Certifying the spin gap of the indenyl cation in the Pariser–Parr–Pople model

The neutral parent is C₉H₇, with the SMILES [CH]1C=Cc2ccccc21. Its nine carbons, numbered in that order, have one π orbital each, and the 10 bonds are 1–2–…–9, 1–9 and 4–9. The Hamiltonian is H = −t Σ hᵢⱼ + U Σ nᵢ↑nᵢ↓ + Σ Vᵢⱼ(nᵢ − 1)(nⱼ − 1), where hᵢⱼ = Σσ (c†ᵢσ cⱼσ + h.c.) hops along a bond. Here t = 2.4 eV and U = 11.13 eV. The geometry is idealized as flat, with bonds of 1.4 Å and regular rings. The last sum has each pair of atoms once. At r Å apart, Vᵢⱼ is the Mataga–Nishimoto form U/(1 + Ur/14.4) rounded to 0.01 eV, which at the shortest distances gives 5.35 eV at 1.40 Å, 4.05 eV at 2.265 Å and 3.87 eV at 2.425 Å.

For eight π electrons in this finite lattice model, E(S) is the lowest energy with total spin S. Which spin lies lowest, and by how much?

Bounds are rounded outwards (lower ones down, upper ones up). Gaps and ratios come from the rounded numbers.

The Hückel levels are −5.574, −3.708, −2.864, −1.750, −0.708, 2.164, 3.108, 4.069 and 5.264 eV, so eight free electrons close a shell below a gap of 1.042 eV. Atom by atom, the frontier orbitals are (0.21, 0.56, 0.21, −0.41, −0.09, 0.35, 0.35, −0.09, −0.41) at −1.750 eV and (0.54, 0, −0.54, −0.16, 0.34, 0.26, −0.26, −0.34, 0.16) at −0.708 eV. The table has the first four of the five possible spins.

S | multiplets | free electrons | E(S) ≤ (Lanczos vector)
0 | 5,292 | −27.79 | −19.423
1 | 7,560 | −26.75 | −18.992
2 | 2,700 | −21.72 | −15.607
3 | 315 | −14.91 | −11.365

The trial states suggest Δ = E(1) − E(0) ≈ 0.431 eV, but a positive lower bound on Δ needs a lower bound on E(1) above −19.423 eV. We minimize ⟨H⟩ over moments for which ⟨A†B⟩ is a positive semidefinite matrix, and verify the dual solution in interval arithmetic. The sector enters as ⟨A†Z⟩ = 0 for Z = Σnᵢ − 8 and the total Sᶻ − S and S⁺, which annihilate a multiplet's top state. Moments are averaged over the symmetry (1↔3, 4↔9, 5↔8, 6↔7). Rung 0 draws A and B from 1, cᵢσ, nᵢ, nᵢ↑nᵢ↓, cᵢ↑cᵢ↓ and the spins Sᵢ, and each later rung adds a family, all together with adjoints, spin-rotated images and i ↔ j.

rung | added | moments | seconds | E(0) ≥ | E(1) ≥ | Δ ≥ | Δ ≤
0 | – | 146 and 263 | 0.3 | −28.490 | −27.863 | −8.440 | 9.498
1 | nᵢ↓cᵢ↑ on the 9 atoms | 202 and 375 | 0.4 | −23.253 | −22.313 | −2.890 | 4.261
2 | c†c and cc on all 36 pairs (the D, Q and G conditions) | 1110 and 2811 | 59 | −20.188 | −19.532 | −0.109 | 1.196
3 | Sᶻᵢcⱼ↑ + S⁻ᵢcⱼ↓ on the 10 bonds | 1267 and 3125 | 70 | −20.164 | −19.522 | −0.099 | 1.172
4 | nᵢcⱼ↑ on the 10 bonds | 1565 and 3734 | 86 | −20.106 | −19.486 | −0.063 | 1.114

No rung proves Δ > 0: the last leaves 0.494 eV between the bounds on E(1), which is 1.1 times the expected gap. The differences of each rung's two lower bounds, 0.940, 0.656, 0.642 and 0.620 eV from rung 1 on, are only estimates. At rung 1, a rotation-invariant mixture with only ⟨S²⟩ ≥ 2 has 202 moments and gives E(1) ≥ −23.253 eV, a loss of 0.940 eV. Keeping Sᶻ = 1 but dropping the condition on S⁺ gives −22.313 eV, with no loss at these digits.

Some uncertified moments at rung 4, beside the symmetry-averaged trial states', are:

moment | S = 0, optimum | S = 0, trial | S = 1, optimum | S = 1, trial
⟨Sᶻ₁⟩ | 0.000 | 0.000 | 0.178 | 0.188
⟨Sᶻ₂⟩ | 0.000 | 0.000 | 0.162 | 0.175
⟨Sᶻ₄⟩ | 0.000 | 0.000 | 0.095 | 0.102
⟨Sᶻ₅⟩ | 0.000 | 0.000 | 0.049 | 0.031
⟨Sᶻ₆⟩ | 0.000 | 0.000 | 0.097 | 0.092
⟨h₁₂⟩ | 1.136 | 1.239 | 0.987 | 0.994
⟨h₁₉⟩ | 0.832 | 0.750 | 1.005 | 1.024
⟨h₄₅⟩ | 1.146 | 1.253 | 1.031 | 1.057
⟨h₄₉⟩ | 0.886 | 0.976 | 0.698 | 0.683
⟨h₅₆⟩ | 1.016 | 0.934 | 1.203 | 1.278
⟨h₆₇⟩ | 1.240 | 1.393 | 0.994 | 0.977
electrons per orbital at −3.708 | 1.875 | 1.906 | 1.872 | 1.896
electrons per orbital at −2.864 | 1.818 | 1.847 | 1.816 | 1.890
electrons per orbital at −1.750 | 1.609 | 1.872 | 1.052 | 1.009
electrons per orbital at −0.708 | 0.426 | 0.171 | 0.994 | 0.995

For the plain Hubbard model on the same graph, in units of t, the first rungs give these lower bounds on Δ.

model | E(0) ≤ | E(1) ≤ | difference | rung 1 | rung 2
Hubbard, U = 1t | −9.901 | −9.616 | 0.285 | 0.141 | 0.261
Hubbard, U = 2t | −8.521 | −8.340 | 0.181 | −0.275 | 0.080
Hubbard, U = 4t | −6.575 | −6.503 | 0.072 | −0.959 | −0.319